Enclosing the natural occupation numbers of 2-furoic acid

2-Furoic acid, C₅H₄O₃, has the SMILES OC(=O)c1ccco1, whose order numbers its heavy atoms. It is held planar, with these (y, z) in Å: O1 (1.00, 2.32), C2 (−0.24, 1.76), O3 (−1.26, 2.41), C4 (−0.16, 0.30), C5 (0.90, −0.58), C6 (0.33, −1.88), C7 (−1.03, −1.70), O8 (−1.34, −0.39), H on O1 (0.86, 3.28). The other hydrogens lie on the outer bisectors, with C–H = 1.09 Å. Ĥ is the Coulomb Hamiltonian of 10 π electrons (48 more are frozen) in 8 orbitals: π₁² π₂² π₃² π₄² π₅² of Hartree–Fock (RHF) in cc-pVDZ, and the 3 virtual π combinations closest to the STO-3G space. Its rounded integrals define a finite-basis problem, not the continuum one. Energies are in mEh, with totals counted from E(RHF) = −416.276 Eh. The Fock levels are π₁ −664 (44% on O8), π₂ −617 (43% on O1), π₃ −483 (49% on O3), π₄ −414, π₅ −336 (36% on C4), π₆ 165, π₇ 296 (34% on C6) and π₈ 378 (27% on C4). Percentages are uncertified weights of orbitals on atoms and, below, of vectors in excitations i → a of the RHF determinant (only the largest are listed).

ψ is the lowest of 1176 ¹A′ states (in Cs), and n₁ ≥ … ≥ n₈ are the eigenvalues of its spin-summed one-electron density matrix. Given sharp floors L under its energy and β under the next level, bound them from the energies E and occupations of trial states φ: the normalized Møller–Plesset wavefunctions through a given order. Bounds are rounded outwards. Widths are taken from the printed bounds; other table entries, intermediate steps and diagnostics use unrounded values.

As an exception, sums of occupations come from their rounded bounds. The margin (±) from Weyl's inequality is rounded up.

The second ¹A′ level (28% π₅ → π₆), rounded down, is β = 223. A verified Cholesky factorization of Ĥ − β plus a rank-one term proves that only ψ lies below it (this step needs the whole matrix, and is not timed below). A converged Temple bound gives L ≈ −70.919. By Eckart, the angle between φ and ψ has sin²θ ≤ (E − L)/(β − L). Half of any orbital's occupation is a probability, sin²α, and no measurement separates two states by more than their angle, so α moves by at most θ. By min–max this holds for each n_k.

Order 2 lies 3.5723 above L, so θ ≤ arcsin √(3.5723/293.919) ≈ 0.1105. Its n₆ = 0.0529 has α = 0.1634, so ψ's lies between 2 sin²(0.1634 − θ) and 2 sin²(0.1634 + θ), in [0.005, 0.147]. Its n₅ = 1.9549 has α = 1.4201, so ψ's lies between 2 sin²(1.4201 − θ) and 2 sin²(1.4201 + θ), in [1.866, 1.997]. Weyl's inequality with the trace distance gives only n₆ = 0.0529 ± 0.221, which does not even prove it positive. The last column divides by the uncertified true n₆ = 0.0820.
φ | dimension | ms to find φ | E − L | θ ≤ | true θ (uncertified) | n₅ of φ | of ψ | n₆ of φ | of ψ | width/n₆
RHF | 1 | <0.1 | 70.9 | 0.514 | 0.30 | 2 | [1.517, 2] | 0 | [0, 0.483] | 5.9
order 1 | 136 | 0.8 | 13.7 | 0.218 | 0.15 | 1.9768 | [1.795, 2] | 0.0285 | [0, 0.219] | 2.7
order 2 | 901 | 1 | 3.57 | 0.111 | 0.077 | 1.9549 | [1.866, 1.997] | 0.0529 | [0.005, 0.147] | 1.7
order 3 | 1176 | 2 | 0.997 | 0.0583 | 0.040 | 1.9417 | [1.896, 1.975] | 0.0669 | [0.031, 0.116] | 1.0
order 4 | 1176 | 2 | 0.279 | 0.0309 | 0.021 | 1.9343 | [1.910, 1.955] | 0.0745 | [0.052, 0.100] | 0.59
order 6 | 1176 | 3 | 0.0211 | 0.00847 | 0.0053 | 1.9284 | [1.921, 1.935] | 0.0804 | [0.073, 0.088] | 0.18
order 8 | 1176 | 4 | 0.00145 | 0.00223 | 0.0013 | 1.9270 | [1.9252, 1.9287] | 0.0818 | [0.0799, 0.0836] | 0.045

With order 8's θ ≤ 0.00223:
occupation | φ's natural orbital | in φ | α | in ψ
n₁ | 57% π₂ | 1.9982 | 1.5408 | [1.99791, 1.99846]
n₂ | 71% π₁ | 1.9927 | 1.5103 | [1.9921, 1.9933]
n₃ | 60% π₃ | 1.9581 | 1.4256 | [1.9568, 1.9594]
n₄ | 78% π₄ | 1.9524 | 1.4160 | [1.9510, 1.9538]
n₅ | 97% π₅ | 1.9270 | 1.3785 | [1.9252, 1.9287]
n₆ | 91% π₆ | 0.0818 | 0.2036 | [0.0799, 0.0836]
n₇ | 86% π₇ | 0.0520 | 0.1620 | [0.0506, 0.0535]
n₈ | 88% π₈ | 0.0378 | 0.1379 | [0.0365, 0.0391]

The weak occupations, from n₆ on, add up to [0.1670, 0.1762], while 10 less the others gives [0.166, 0.177]. Between 0.02 and 1.98, a common rule for choosing active orbitals, lie n₃ to n₈, and provably no others. Lowering L by 0.1 would widen n₆ to [0.067, 0.098], by 1 to [0.041, 0.135] and by 10 to [0.0008, 0.2835].

Varying O1–C2 (moving its two sides rigidly), with new orbitals, order 8 gives:
O1–C2 | E − L | β − L | θ ≤ | n₅ of φ | of ψ | n₆ of φ | of ψ
1.20 Å | 0.000998 | 300 | 0.00183 | 1.9280 (π₅) | [1.9266, 1.9294] | 0.0791 (π₆) | [0.0776, 0.0806]
1.36 Å | 0.00145 | 294 | 0.00223 | 1.9270 (π₅) | [1.9252, 1.9287] | 0.0818 (π₆) | [0.0799, 0.0836]
1.50 Å | 0.00176 | 290 | 0.00247 | 1.9259 (π₅) | [1.9240, 1.9278] | 0.0838 (π₆) | [0.0818, 0.0858]
1.60 Å | 0.00192 | 287 | 0.00259 | 1.9253 (π₅) | [1.9232, 1.9273] | 0.0848 (π₆) | [0.0827, 0.0870]